The minimal polynomial of five Pauli strings on four qubits

Each site has a spin ½ with Pauli matrices X, Y, Z, and a string is a product of these. Without writing a matrix, find the lowest eigenvalue E₀ of
  (a) H = −Z₃ + X₁Z₂ − Z₁X₃ − Z₁Y₄ − Y₂Y₃
  (b) H = 2Z₃ − X₁Z₂ − 2Z₁X₃ + Z₁Y₄ + 2Y₂Y₃
  (c) H = 3Z₃ − X₁Z₂ + 3Z₁X₃ + 2Z₁Y₄ − Y₂Y₃

Bounds are rounded outwards (lower ones down, upper ones up). Percentages come from the rounded numbers as printed, and are rounded up.

(a) In H², only commuting pairs leave cross terms:
  2(−Z₃)(X₁Z₂) = −2X₁Z₂Z₃
  2(−Z₃)(−Z₁Y₄) = 2Z₁Z₃Y₄
  2(−Z₁X₃)(−Z₁Y₄) = 2X₃Y₄
  2(−Z₁Y₄)(−Y₂Y₃) = 2Z₁Y₂Y₃Y₄
Multiplying on,
  H² = 5 − 2X₁Z₂Z₃ + 2Z₁Z₃Y₄ + 2X₃Y₄ + 2Z₁Y₂Y₃Y₄
  H³ = −9Z₃ + 7X₁Z₂ − 7Z₁X₃ − 11Z₁Y₄ − 7Y₂Y₃ + 2Y₁Z₂Y₃ − 2X₁X₂X₃ + 2X₁Z₂X₃Y₄ − 2Y₁X₂Y₃Y₄
  H⁴ = 41 − 20X₁Z₂Z₃ + 20Z₁Z₃Y₄ + 20X₃Y₄ + 20Z₁Y₂Y₃Y₄

Try H⁴ = a + bH + cH² + dH³. Four of the coefficients require
  X₁Z₂Z₃: −2c = −20
  Y₁Z₂Y₃: 2d = 0
  constant: a + 5c = 41
  Z₃: −b − 9d = 0
The only solution is a = −9, b = 0, c = 10, d = 0, and it fits every string. No lower degree works, so the eigenvalues are exactly the roots of x⁴ − 10x² + 9 = (x − 3)(x − 1)(x + 1)(x + 3). The lowest root is −3.

Dividing out that root leaves q(x) = x³ − 3x² − x + 3, with q(E₀) = −48, and the projector on the lowest level is
  q(H)/q(E₀) = (1/4)[1 + (2/3)Z₃ − (1/2)X₁Z₂ + (1/2)Z₁X₃ + (5/6)Z₁Y₄ + (1/2)Y₂Y₃ − (1/2)X₁Z₂Z₃ + (1/2)Z₁Z₃Y₄ + (1/2)X₃Y₄ + (1/2)Z₁Y₂Y₃Y₄ − (1/6)Y₁Z₂Y₃ + (1/6)X₁X₂X₃ − (1/6)X₁Z₂X₃Y₄ + (1/6)Y₁X₂Y₃Y₄].
Its trace is 16·(1/4) = 4, the number of ground states, and each coefficient in the bracket is that string's mean over them. As a check, ⟨H⟩ = −2/3 − 1/2 − 1/2 − 5/6 − 1/2 = −3.

(b) The cross terms are
  2(2Z₃)(−X₁Z₂) = −4X₁Z₂Z₃
  2(2Z₃)(Z₁Y₄) = 4Z₁Z₃Y₄
  2(−2Z₁X₃)(Z₁Y₄) = −4X₃Y₄
  2(Z₁Y₄)(2Y₂Y₃) = 4Z₁Y₂Y₃Y₄
Multiplying on,
  H² = 14 − 4X₁Z₂Z₃ + 4Z₁Z₃Y₄ − 4X₃Y₄ + 4Z₁Y₂Y₃Y₄
  H³ = 36Z₃ − 22X₁Z₂ − 32Z₁X₃ + 38Z₁Y₄ + 32Y₂Y₃ + 8Y₁Z₂Y₃ + 8X₁X₂X₃ + 4X₁Z₂X₃Y₄ + 4Y₁X₂Y₃Y₄
  H⁴ = 260 − 112X₁Z₂Z₃ + 112Z₁Z₃Y₄ − 112X₃Y₄ + 112Z₁Y₂Y₃Y₄

Try H⁴ = a + bH + cH² + dH³. Four of the coefficients require
  X₁Z₂Z₃: −4c = −112
  Y₁Z₂Y₃: 8d = 0
  constant: a + 14c = 260
  Z₃: 2b + 36d = 0
The only solution is a = −132, b = 0, c = 28, d = 0, which fits every string and gives x⁴ − 28x² + 132 = (x² − 22)(x² − 6). The factor x² − 22 first vanishes at −√22 ≈ −4.69 and x² − 6 first vanishes at −√6 ≈ −2.45. The lowest root is −√22 ≈ −4.6904.

Now q(x) = x³ − √22 x² − 6x + 6√22, with q(E₀) = −32√22, and
  q(H)/q(E₀) = (1/4)[1 − (3√22/22)Z₃ + (√22/11)X₁Z₂ + (5√22/44)Z₁X₃ − (2√22/11)Z₁Y₄ − (5√22/44)Y₂Y₃ − (1/2)X₁Z₂Z₃ + (1/2)Z₁Z₃Y₄ − (1/2)X₃Y₄ + (1/2)Z₁Y₂Y₃Y₄ − (√22/22)Y₁Z₂Y₃ − (√22/22)X₁X₂X₃ − (√22/44)X₁Z₂X₃Y₄ − (√22/44)Y₁X₂Y₃Y₄].
Its trace is 16·(1/4) = 4. As a check, ⟨H⟩ = 2·(−3√22/22) − √22/11 − 2·(5√22/44) − 2√22/11 + 2·(−5√22/44) = −√22.

(c) The cross terms are
  2(3Z₃)(−X₁Z₂) = −6X₁Z₂Z₃
  2(3Z₃)(2Z₁Y₄) = 12Z₁Z₃Y₄
  2(3Z₁X₃)(2Z₁Y₄) = 12X₃Y₄
  2(2Z₁Y₄)(−Y₂Y₃) = −4Z₁Y₂Y₃Y₄
Multiplying on,
  H² = 24 − 6X₁Z₂Z₃ + 12Z₁Z₃Y₄ + 12X₃Y₄ − 4Z₁Y₂Y₃Y₄
  H³ = 102Z₃ − 42X₁Z₂ + 96Z₁X₃ + 124Z₁Y₄ − 32Y₂Y₃ − 18Y₁Z₂Y₃ − 6X₁X₂X₃ − 12X₁Z₂X₃Y₄ − 4Y₁X₂Y₃Y₄
  H⁴ = 916 − 288X₁Z₂Z₃ + 576Z₁Z₃Y₄ + 576X₃Y₄ − 192Z₁Y₂Y₃Y₄

Try H⁴ = a + bH + cH² + dH³. Four of the coefficients require
  X₁Z₂Z₃: −6c = −288
  Y₁Z₂Y₃: −18d = 0
  constant: a + 24c = 916
  Z₃: 3b + 102d = 0
The only solution is a = −236, b = 0, c = 48, d = 0, which fits every string and gives x⁴ − 48x² + 236. The largest x² is 24 + 2√85 ≈ 42.4391, so E₀ = −√(24 + 2√85).

For comparison, take these blocks side by side (unnormalized, with Z = 1 on ↑):
  |↑↑⟩ + i|↑↓⟩ − 7|↓↑⟩ − 7i|↓↓⟩ on sites 1 and 4, with ⟨X₁⟩ = −7/25, ⟨Z₁⟩ = ⟨Z₁Y₄⟩ = −24/25
  |↑↑⟩ − 3|↓↑⟩ − 7|↓↓⟩ on sites 2 and 3, with ⟨Z₂⟩ = −57/59, ⟨X₃⟩ = 42/59, ⟨Z₃⟩ = −39/59, ⟨Y₂Y₃⟩ = 14/59
A term's mean is the product of its parts' means in the blocks. This gives ⟨H⟩ = 3·(−39/59) − (−7/25)·(−57/59) + 3·(−24/25)·(42/59) + 2·(−24/25) − 14/59 = −1906/295 ≤ −6.4610. So −6.5146 ≤ E₀ ≤ −6.5145, and that state misses at most 0.83% of E₀.